Freezing one spin at a time: a lower bound for an 11-site piece of the triangular lattice in the Hubbard model

The sites, with one orbital each, lie on a triangular grid:

 1   2
   3   4   5   6
         7       8
           9  10  11

The 15 nearest-neighbour bonds are 1–2–3–4–5–6, 9–10–11, 1–3, 2–4, 4–7, 5–7, 6–8, 7–9, 8–10 and 8–11. The Hamiltonian is H = −t Σ hᵢⱼ + U Σ nᵢ↑nᵢ↓, where hᵢⱼ = Σσ (c†ᵢσ cⱼσ + h.c.) hops along a bond. Here t = −1 and U = 6, so energies are in units of |t|.

We bound E₀, the lowest energy of this finite lattice model with 10 electrons, from below using only 11×11 matrices.

Bounds are rounded outwards (lower ones down, upper ones up), unless marked “about”. Gaps and percentages come from the printed numbers.

The one-electron levels are −2, −1.941, −1.356, −1 (twice), −0.661, 0, 1, 1.661, 2.356 and 2.941, so 10 free electrons close a shell below a gap of 0.339. Minimizing the one-body part and the interaction separately gives about −14.59. From above, the best determinant found, which breaks spin symmetry with |n↑ − n↓| up to 0.89, gives −5.476 and a Lanczos vector of spin 0 over 213,444 determinants gives E₀ ≤ −6.783, a correlation energy of 1.307.

Every multiplet has a state with five electrons of each spin. Write H = H↑ + H↓, where H↑ has the up spins' one-body terms and half of the interaction. The down electrons don't move in H↑ (a Falicov–Kimball model), so its minimum is found by freezing them on five sites, raising those by 3, and filling the lowest five levels. H↓ has the same minimum. There are 462 patterns, in 185 symmetry classes, and all were bounded in interval arithmetic in <0.01 s. These are the lowest eight and the highest two. A bond is cut if just one of its ends holds a frozen electron.

frozen on | equivalent patterns | bonds cut | moving electrons there | energy ≥
{1, 2, 6, 9, 11} | 2 | 9 | 0.50 | −4.2956
{1, 4, 5, 6, 9} | 2 | 9 | 0.52 | −4.2910
{1, 5, 6, 9, 11} | 2 | 9 | 0.52 | −4.2796
{1, 5, 8, 9, 11} | 2 | 10 | 0.47 | −4.2502
{2, 3, 6, 9, 11} | 1 | 10 | 0.49 | −4.2395
{6, 7, 8, 9, 11} | 2 | 6 | 0.41 | −4.2374
{1, 6, 8, 9, 11} | 2 | 7 | 0.42 | −4.2196
{5, 7, 8, 9, 11} | 2 | 7 | 0.38 | −4.2052
{1, 2, 3, 4, 5} | 2 | 3 | 0.44 | −3.2067
{1, 2, 3, 4, 11} | 1 | 4 | 0.34 | −3.0046

With {1, 2, 6, 9, 11} frozen, the filled levels are −1.610, −1.449, −1, −0.269 and 0.033, and the next is 1.415. Before rounding, the filled levels add up to the table's first energy, so E₀ ≥ 2×(−4.2956) = −8.5912. That closes 77% of the distance from −14.59 to the upper bound and leaves 138% of the correlation energy.

Nothing yet makes the frozen and the moving electrons share one density, as the two spins do at Sᶻ = 0 in any multiplet. Adding Σ wᵢ(nᵢ↑ − nᵢ↓) to H↑ and subtracting it from H↓ leaves H unchanged, and keeps the halves mirror images. A moving electron now pays wᵢ and a frozen one −wᵢ. The table gives mean densities per spin and site for the pattern above, each rounded on its own, and tuned values of w, with w₁ = 0.

equivalent sites | frozen | moving | trial state | w
1 | 1 | 0.04 | 0.49 | 0
2, 3 | 1/2 | 0.49 | 0.45 | 0.05
4 | 0 | 0.63 | 0.42 | 0.07
5, 7 | 0 | 0.65 | 0.42 | −0.04
6, 9 | 1 | 0.10 | 0.46 | −0.15
8, 10 | 0 | 0.84 | 0.47 | −0.01
11 | 1 | 0.16 | 0.50 | −0.04

lowest patterns now | bonds cut | filled levels' sum ≥ | Σw over the pattern | energy ≥
{2, 3, 8, 9, 11} | 9 | −4.2027 | −0.1 | −4.1027
{2, 3, 4, 6, 9} | 8 | −4.2276 | −0.13 | −4.0976
{1, 2, 3, 8, 10} | 6 | −4.0165 | 0.08 | −4.0965
{5, 7, 8, 10, 11} | 6 | −4.2358 | −0.14 | −4.0958
{1, 5, 8, 9, 11} | 10 | −4.3353 | −0.24 | −4.0953
{4, 5, 8, 9, 11} | 10 | −4.2637 | −0.17 | −4.0937

So E₀ ≥ 2×(−4.1027) = −8.2054, and the gap shrinks by 21%, to 109% of the correlation energy. For other U and electron numbers N the same steps give:

U | N | a lowest pattern at w = 0 | bonds cut | E₀ ≥ | with tuned w | E₀ ≤ (determinant)
−4 | 10 | {2, 3, 5, 8, 10} | 11 | −28.274 | −27.754 | −25.808
0.5 | 10 | {1, 4, 6, 9, 11} | 12 | −13.832 | −13.428 | −13.350
2 | 10 | {1, 4, 6, 9, 11} | 12 | −11.818 | −11.169 | −10.023
4 | 10 | {1, 4, 5, 6, 9} | 9 | −9.857 | −9.361 | −7.009
8 | 10 | {6, 7, 8, 9, 11} | 6 | −7.811 | −7.482 | −4.620
16 | 10 | {6, 7, 8, 9, 11} | 6 | −6.625 | −6.208 | −3.627
6 | 4 | {2, 11} | 5 | −7.654 | −7.139 | −6.324
6 | 6 | {1, 2, 3} | 2 | −9.568 | −9.123 | −7.971
6 | 8 | {1, 2, 3, 6} | 4 | −10.691 | −10.015 | −7.788
6 | 12 | {1, 4, 6, 8, 9, 10} | 10 | −2.783 | −2.284 | 0.332
6 | 14 | {2, 4, 5, 6, 7, 8, 10} | 7 | 6.415 | 6.843 | 9.625
6 | 16 | {2, 3, 4, 5, 7, 8, 10, 11} | 6 | 17.596 | 18.447 | 20.568